Choosing moments to bound the energy of a seven-site cluster with 14 bonds in the Hubbard model

The seven sites have one orbital each, and the 14 bonds are 1–2–…–7, 1–6, 1–7, 2–5, 3–6, 3–7, 4–6, 4–7 and 5–7. The Hamiltonian is H = −t Σ hᵢⱼ + Σ εᵢnᵢ + U Σ nᵢ↑nᵢ↓, where hᵢⱼ = Σσ (c†ᵢσ cⱼσ + h.c.) hops along a bond. Here t = −1 and U = 4, so energies are in units of |t|. The site energy εᵢ is −3 on site 2, and 0 elsewhere.

E₀ is the lowest energy of this finite lattice model with seven electrons. Which of 10 families of constraints raise a lower bound on it most cheaply?

Bounds are rounded outwards (lower ones down, upper ones up), and in the table of candidates, shares between 1.5% and 2% are rounded down. Unless stated otherwise, gaps and percentages come from the printed numbers.

The one-electron levels are −4.065, −1.407, −1 (twice), 0, 0.433 and 4.039, so seven free electrons leave an open shell, with three in the two orbitals at −1, at a total of −13.94. With the interaction, the best determinant found gives E₀ ≤ −7.664, and a Lanczos vector of spin 3/2 over 1225 determinants gives E₀ ≤ −8.177. Their difference, 0.513, serves as the correlation energy.

A ground state chosen with total Sᶻ = ½ makes the matrix ⟨A†B⟩ positive semidefinite for A, B in any list of operators, and has ⟨A†(Σnᵢ − 7)⟩ = ⟨A†(Sᶻ − ½)⟩ = 0, so the least ⟨H⟩ under these conditions is a lower bound. The first list has 1, cᵢσ, nᵢ, nᵢ↑nᵢ↓, cᵢ↑cᵢ↓, the spins Sᵢ and their adjoints. Averaging over the four permutations of the sites that preserve H leaves 165 unknown moments, and the bound is −12.027. No state has the optimal moments found. They make site 1 empty, single and double with probabilities p₀ = 0.000, p₁ = 1.000 and p₂ = 0.000, for which Cauchy–Schwarz limits √(⟨h₁₂⟩² + ⟨h₁₆⟩² + ⟨h₁₇⟩²) to √(8p₁)(√p₀ + √p₂) = 0.00, yet they have √(0.983² + 0.837² + 0.837²) = 1.54.

At site 1 the equations of motion are
  [c₁↑, H] = c₂↑ + c₆↑ + c₇↑ + 4n₁↓c₁↑,
  [n₁↓c₁↑, H] = 4n₁↓c₁↑ + (n₁↓c₂↑ − S⁻₁c₂↓ + c†₂↓c₁↑c₁↓) + (n₁↓c₆↑ − S⁻₁c₆↓ + c†₆↓c₁↑c₁↓) + (n₁↓c₇↑ − S⁻₁c₇↓ + c†₇↓c₁↑c₁↓).
They suggest some of these 10 candidates, each taken together with adjoints, spin-rotated images and i ↔ j:
- Hubbard operators: nᵢ↓cᵢ↑ on the 7 sites
- bond hops: c†ᵢσ cⱼσ′ on the 14 bonds
- bond pairs: cᵢσ cⱼσ′ on the 14 bonds
- spin-dressed electrons: Sᶻᵢcⱼ↑ + S⁻ᵢcⱼ↓ on the 14 bonds
- charge-dressed electrons: nᵢcⱼ↑ on the 14 bonds
- electron triples: cᵢ↑cᵢ↓cⱼ↑ on the 14 bonds
- spin twists: Sᵢ×Sⱼ on the 14 bonds
- distant charge dressings: nᵢcₖ↑ on the 7 pairs i, k two bonds apart
- distant pairs: cᵢσ cₖσ′ on the 7 pairs i, k two bonds apart
- two-site density matrices: ρ ⪰ 0 on the 14 bonds

Each round tries every candidate left. The table gives the share of the remaining gap that it closes, and in brackets the moments that it adds. Of those that close at least 2% and a third of the round's largest share, the best per added moment is kept. A row ends when its family is kept. We stop after six rounds. Figures for sets whose bounds aren't printed use unrounded values.

candidate | round 1 | round 2 | round 3 | round 4 | round 5 | round 6
Hubbard operators | 67% (68)
bond hops | 58% (459) | 9% (433) | 7% (322) | 3% (262) | 1% (196) | 3% (38)
bond pairs | 36% (263) | 0% (237) | <0.1% (189) | 4% (347) | 13% (267)
spin-dressed electrons | 0% (393) | 67% (442)
charge-dressed electrons | 40% (353) | 12% (387) | 13% (606) | 11% (606)
electron triples | 0% (355) | 0.1% (327) | 1% (291) | 2% (291) | 1.9% (255) | 0.4% (210)
spin twists | 0% (98) | 0% (98) | 1% (80) | <0.1% (80) | <0.1% (80) | 0% (80)
distant charge dressings | 13% (163) | 7% (193) | 4% (404) | 5% (392) | 7% (291) | 8% (291)
distant pairs | 12% (108) | 0% (90) | 10% (90)
two-site density matrices | 26% (40) | 11% (0) | 0.4% (0) | 1% (0) | 0.3% (0) | 0.2% (0)

round | added | moments | largest block | seconds for the kept set | E₀ ≥ | gap/correlation energy
1 | Hubbard operators | 233 | 14 | 0.1 | −9.430 | 244%
2 | spin-dressed electrons | 675 | 23 | 0.5 | −8.586 | 80%
3 | distant pairs | 765 | 23 | 0.7 | −8.547 | 72%
4 | charge-dressed electrons | 1371 | 36 | 3.2 | −8.505 | 64%
5 | bond pairs | 1638 | 36 | 3.0 | −8.462 | 56%
6 | bond hops | 1676 | 40 | 3.6 | −8.453 | 54%

The spin-dressed electrons work together with the Hubbard operators: they raise the bound by under 0.001 in round 1, but by 0.844 in round 2. Once the Hubbard operators are in, the gain from bond hops falls from 2.230 to 0.117. Leaving one family out of the final set multiplies its gap by 1.78 (Hubbard operators), 2.1 (spin-dressed electrons), 1.20 (distant pairs), 1.15 (charge-dressed electrons), 1.17 (bond pairs) and 1.03 (bond hops).

Here are some uncertified moments of the optima found, beside the symmetry-averaged trial state's. Spin correlations are left out where the energy needn't fix them yet.

moment | round 1 | round 2 | round 6 | trial state
⟨n₁⟩ | 0.897 | 0.896 | 0.887 | 0.840
⟨n₂⟩ | 1.277 | 1.330 | 1.360 | 1.421
⟨n₃⟩ | 0.946 | 0.966 | 0.965 | 0.991
⟨n₄⟩ | 0.983 | 0.973 | 0.972 | 0.970
⟨n₆⟩ | 0.976 | 0.934 | 0.926 | 0.894
⟨n₁↑n₁↓⟩ | 0.048 | 0.064 | 0.065 | 0.066
⟨n₂↑n₂↓⟩ | 0.289 | 0.343 | 0.374 | 0.440
⟨n₃↑n₃↓⟩ | 0.041 | 0.068 | 0.073 | 0.090
⟨n₄↑n₄↓⟩ | 0.076 | 0.095 | 0.096 | 0.114
⟨n₆↑n₆↓⟩ | 0.054 | 0.063 | 0.057 | 0.048
⟨h₁₂⟩ | −0.837 | −0.831 | −0.840 | −0.854
⟨h₁₆⟩ | −0.657 | −0.689 | −0.679 | −0.715
⟨h₂₃⟩ | −0.665 | −0.592 | −0.591 | −0.602
⟨h₃₄⟩ | −0.665 | −0.697 | −0.695 | −0.719
⟨h₃₆⟩ | −0.396 | −0.386 | −0.377 | −0.334
⟨S₁·S₂⟩ | – | −0.194 | −0.166 | −0.142
⟨S₁·S₆⟩ | – | −0.145 | −0.138 | −0.124
⟨S₂·S₃⟩ | – | −0.105 | −0.057 | 0.018
⟨S₃·S₄⟩ | – | −0.243 | −0.189 | −0.173

The mean occupations per one-electron orbital, each rounded on its own, are:

level | round 1 | round 2 | round 6 | trial state
−4.065 | 1.889 | 1.873 | 1.880 | 1.912
−1.407 | 1.546 | 1.626 | 1.622 | 1.666
−1.000 | 1.126 | 1.094 | 1.075 | 1.026
0.000 | 0.836 | 0.841 | 0.882 | 1.000
0.433 | 0.459 | 0.403 | 0.399 | 0.305
4.039 | 0.018 | 0.068 | 0.067 | 0.066

With the multipliers checked in interval arithmetic, the families kept give −8.453 ≤ E₀ ≤ −8.177. For other values of U, here is the bracket with the first list and Hubbard operators, and the share of it that one more family closes.

U | −8 | −2 | 1 | 2 | 8 | 16
E₀ ≤ | −34.793 | −18.606 | −12.075 | −10.451 | −6.072 | −4.689
E₀ ≥ | −35.602 | −18.843 | −12.192 | −10.913 | −7.630 | −5.850
bond hops | 31% | 54% | 40% | 14% | 12% | 12%
bond pairs | 0% | 0% | 0.1% | 0% | <0.1% | 0.2%
spin-dressed electrons | 24% | 46% | 72% | 73% | 73% | 83%
charge-dressed electrons | 46% | 56% | 48% | 18% | 12% | 11%
electron triples | 0% | 0% | 0% | 0% | 0% | 1%
spin twists | 0% | 0% | 0% | 0% | 0% | 0%
distant charge dressings | 14% | 28% | 23% | 6% | 3% | 1%
distant pairs | 0% | 0% | 0% | 0% | 0% | 0%
two-site density matrices | 22% | 13% | 22% | 14% | 15% | 20%